Casimir bounds for spins 5/2 on a tetrahedron with a dangling site on each vertex

All 8 sites have spin s = 5/2. H = Σ J Sᵢ·Sⱼ over 10 bonds:
J = 1 on 1–2, 1–3, 1–4, 1–5, 2–3, 2–4, 2–6, 3–4, 3–7, 4–8
Bound E₀, the lowest of its 1,679,616 energies, by splitting H into solvable pieces.

Bounds are rounded outwards (lower ones down, upper ones up). Gaps, the slack and its shares come from the printed numbers.

If H is a sum of pieces, E₀ is at least the sum of their lowest eigenvalues. S(A) sums the spins on the sites A, so S(A)² = Σ s(s+1) + 2Σ Sᵢ·Sⱼ. Two such spins of sizes a and b, coupled to c (written a ⊗ b → c), have S(A)·S(B) = [c(c+1) − a(a+1) − b(b+1)]/2. Images are under the 24 symmetries generated by (3 4)(7 8), (1 2)(5 6) and (2 3)(6 7).

Minimizing each bond, E₀ ≥ −10×(5/2)×(5/2 + 1) = −87.5. That would need S₁·S(2,3,4,5) = −4×8.75 = −35, below its minimum −27.5.

A star is a site with some of its neighbours. A linear program shares the couplings among stars:
  0.5 S₁·S(2,3,4,5) ≥ −0.5×(5/2)×(10 + 1) = −13.75; likewise S₂·S(1,3,4,6), S₃·S(1,2,4,7) and S₄·S(1,2,3,8)
  0.5 S₁·S₅ ≥ −0.5×(5/2)×(5/2 + 1) = −4.375; likewise S₂·S₆, S₃·S₇ and S₄·S₈
Pairs in several pieces get their full J: 2×0.5 = 1 on 1–2, 1–5 (and pairs equivalent by symmetry). So E₀ ≥ −4×13.75 − 4×4.375 = −72.5. No weights do better: ⟨Sᵢ·Sⱼ⟩ = −6.25 on 1–2, 1–3, 1–4, 2–3, 2–4, 3–4; −8.75 on 1–5, 2–6, 3–7, 4–8 obeys all such inequalities at this energy. But it makes S(1,2,3,4)² = 35 + 2×(−6×6.25) = −40, below its minimum 0.

Adding triangles and tetrahedra:
  0.5 S(1,2,3,4)² ≥ 0
  S₁·S₅ ≥ −(5/2)×(5/2 + 1) = −8.75; likewise S₂·S₆, S₃·S₇ and S₄·S₈
Subtract the squares' s(s+1) terms, 2×8.75 = 17.5. So E₀ ≥ −4×8.75 − 17.5 = −52.5. Bicliques such as S(1,2)·S(3,4) gain nothing.

S(A)², S(B)² and S(A)·S(B) commute, so mixed pieces are solvable too, bonded or not:
  (73/250) S₁·S(2,3,4,5) + (61/1000) S(2,3,4,5)² is least at 5/2 ⊗ 5 → 5/2: (73/250)×(−15) + (61/1000)×30 = −51/20 [4 images]
  −(61/500) S₅·S(2,3,4) + (43/1000) S(2,3,4)² is least at 5/2 ⊗ 7/2 → 6: −(61/500)×(35/4) + (43/1000)×(63/4) = −1561/4000 [4 images]
  (177/250) S₁·S₅ ≥ −(177/250)×(5/2)×(5/2 + 1) = −1239/200; likewise S₂·S₆, S₃·S₇ and S₄·S₈
Pairs in several pieces get their full J: 2×73/250 + 2×61/500 + 2×43/500 = 1 on 1–2; 177/250 + 73/250 = 1 on 1–5; 61/500 − 61/500 = 0 on 1–6 (and pairs equivalent by symmetry). Subtract the squares' s(s+1) terms, (373/250)×(35/4) = 2611/200. So E₀ ≥ −4×51/20 − 4×1561/4000 − 4×1239/200 − 2611/200 = −12399/250.

Any state's mean energy bounds E₀ from above. A collinear state with 3, 4, 5, 6 down frustrates 1–2, 3–4 and gives −8×6.25 + 2×6.25 = −37.5. In a coupled state Sᵢ acts as gᵢS(A) (projection theorem), with g = 1 at first. Joining A to B adds the energy K times the product S(A)·S(B), where K = Σ J gᵢgⱼ over the bonds between them:
  Align S(1,7) to 5: g = 1/2.
  Align S(2,8) to 5: g = 1/2.
  Align S(3,5) to 5: g = 1/2.
  Align S(4,6) to 5: g = 1/2.
  S(2,8) with S(4,6), 5 ⊗ 5 → 0: product (0 − 30 − 30)/2 = −30, K = 3×1×(1/2)×(1/2) = 0.75, energy −22.5.
  S(1,7) with S(3,5), 5 ⊗ 5 → 0: product (0 − 30 − 30)/2 = −30, K = 3×1×(1/2)×(1/2) = 0.75, energy −22.5.
So E₀ ≤ −2×22.5 = −45, with S = 0.

method | certified E₀ | relative gap to −46.755
10 bonds | ≥ −87.500 | 87%
+ 44 stars | ≥ −72.500 | 55%
+ 5 triangles and tetrahedra | ≥ −52.500 | 12%
+ 3 bicliques | ≥ −52.500 | 12%
12 pieces as above | ≥ −49.596 | 6.1%
best mixed pieces found (<0.1 s) | ≥ −49.584 | 6.1%
SDP, ⟨O†O⟩ ≥ 0 for O linear in the spins (4 moments, <0.1 s) | ≥ −52.501 | 12%
SDP, O quadratic (36 moments, <0.1 s) | ≥ −47.315 | 1.2%
collinear | ≤ −37.500 | 20%
coupled | ≤ −45.000 | 3.8%
matrix-product state (72 multiplets kept, S = 0, 0.8 s) | ≤ −46.755 | 0

Uncertified ⟨Sᵢ·Sⱼ⟩, averaged over images, in the matrix-product state (coupled state in brackets): −2.38 (−2.50) on 1–2, −8.12 (−7.50) on 1–5. The last split's slack, −46.755 + 49.596 = 2.841, divides among its pieces by how far their means in that state (from unrounded correlations) exceed their minima:
piece | mean | minimum | share with images
0.708 S₁·S₅ | −5.75 | −6.195 | 63%
0.292 S₁·S(2,3,4,5) + 0.061 S(2,3,4,5)² | −2.397 | −2.55 | 22%
−0.122 S₅·S(2,3,4) + 0.043 S(2,3,4)² | −0.28 | −1561/4000 | 16%
Rounding makes the shares total 101%.